The first heavy-hole miniband of a GaAs/AlGaAs superlattice with four layers in 11 nm

At zero in-plane momentum, a heavy hole's envelope u(z) has H = −(d/dz) p (d/dz) + V, with p = (38.1/m) meV nm² for a relative mass m. These model layers repeat without end:

layer | material | d (nm) | V (meV) | m
1 | Al0.2Ga0.8As | 1 | 100 | 0.37
2 | GaAs | 5 | 0 | 0.35
3 | Al0.2Ga0.8As | 1.5 | 100 | 0.37
4 | GaAs | 3.5 | 0 | 0.35

Enclose miniband 1 for all Bloch vectors, in meV.

All bounds are rounded outwards (lower ones down, upper ones up). Widths, gaps and percentages come from the printed bounds.

A free (Neumann) cut lets u jump, so it can only lower the levels. A hard (Dirichlet) one forces u = 0, and can only raise them. Neither leaves any dependence on the Bloch vector. Cutting all four interfaces leaves boxes with levels V + p(jπ/d)², from j = 0 if free and j = 1 if hard. Here p ≈ 102.97, 108.9, 102.97, 108.9 and pπ²/d² ≈ 1016, 43.0, 452, 87.7. Rounded outwards, the free levels start 0, 0 and the hard ones 43, 88.

Cutting through the middles of layers 1 and 3 leaves two wells.

between layers | lowest free levels ≥ | lowest hard levels ≤
1 and 3 | 13.7, 59.9 | 28.3, 113.0
3 and 1 | 20.3 | 49.4

Sorted, these put miniband 1 in [13.7, 28.3] and miniband 2 above 20.3, which doesn't separate them.

Each level is certified by a count. A layer's solution with end values u and w gives ⟨H − E⟩ = a(u² + w²) − 2buw, where q = √(|E − V|/p), a = pq cot qd and b = pq/sin qd (hyperbolic if E < V). Adding these forms gives an exact Schur complement, a cyclic matrix in which neighbouring interfaces couple by −b (the last by +b if u is antiperiodic). So the levels below E number Σ ⌊qd/π⌋, over layers with E > V, plus that matrix's negative pivots (Wittrick–Williams).

By Floquet theory the bottom of miniband 1 is the first periodic level. At E = 15.7, with p and q unrounded in the later columns:

layer | E − V | q | qd | a | b
1 | −84.3 | 0.9048 | 0.905 | 129.65 | 90.16
2 | 15.7 | 0.3798 | 1.899 | −14.07 | 43.67
3 | −84.3 | 0.9048 | 1.357 | 106.39 | 51.36
4 | 15.7 | 0.3798 | 1.329 | 10.19 | 42.58

From the interface before layer 1, the diagonal is 139.84, 115.58, 92.32, 116.58 and the corner entry −42.58. These rounded entries have pivots 140, 57.5, 59.1, 2.3, of the same signs as the exact ones, so the count is 0 + 0 = 0 and the bottom is above 15.7.

The top of miniband 1 is the first antiperiodic level. At E = 19.6:

layer | E − V | q | qd | a | b
1 | −80.4 | 0.8836 | 0.884 | 128.47 | 90.70
2 | 19.6 | 0.4243 | 2.122 | −28.37 | 54.21
3 | −80.4 | 0.8836 | 1.325 | 104.81 | 52.02
4 | 19.6 | 0.4243 | 1.485 | 3.97 | 46.36

From the interface before layer 1, the diagonal is 132.44, 100.10, 76.44, 108.78 and the corner entry 46.36. These rounded entries have pivots 132, 38.0, −0.93, 115, of the same signs as the exact ones, so the count is 0 + 1 = 1 and the top is below 19.6.

Bisecting on the same count gives the levels for each choice of cut:

cut at | bottom ≥ | top ≤ | excess over the last row's width | time
every interface | 0 | 43 | 1044% | –
every barrier | 13.7 | 28.3 | 288% | 81 ms
middle of layer 1 only | 14.99 | 23.21 | 119% | 27 ms on average
middle of layer 2 only | 15.5 | 29.0 | 259% | –
middle of layer 3 only | 15.46 | 20.40 | 31% | –
middle of layer 4 only | 15.56 | 19.89 | 15% | –
no cut | 15.77 | 19.53 | – | 25 ms

The free cut in layer 1 loses about 0.78 at the bottom. Adding γu² just after it and subtracting γu² just before it changes nothing in the uncut crystal, but makes the bound 15.55 at γ = 8.4, 15.77 at γ = 17 and 13.91 at γ = 34 meV nm. These γ are chosen from the uncut crystal's edge state, as about half, once and twice its p(du/dz)/u ≈ 16.8 there.

With no cut, the bottom is also at most 15.78 and the top at least 19.52, so the width lies in [3.74, 3.76]. Miniband 2 starts in [29.45, 29.46], so the gap above lies in [9.92, 9.94].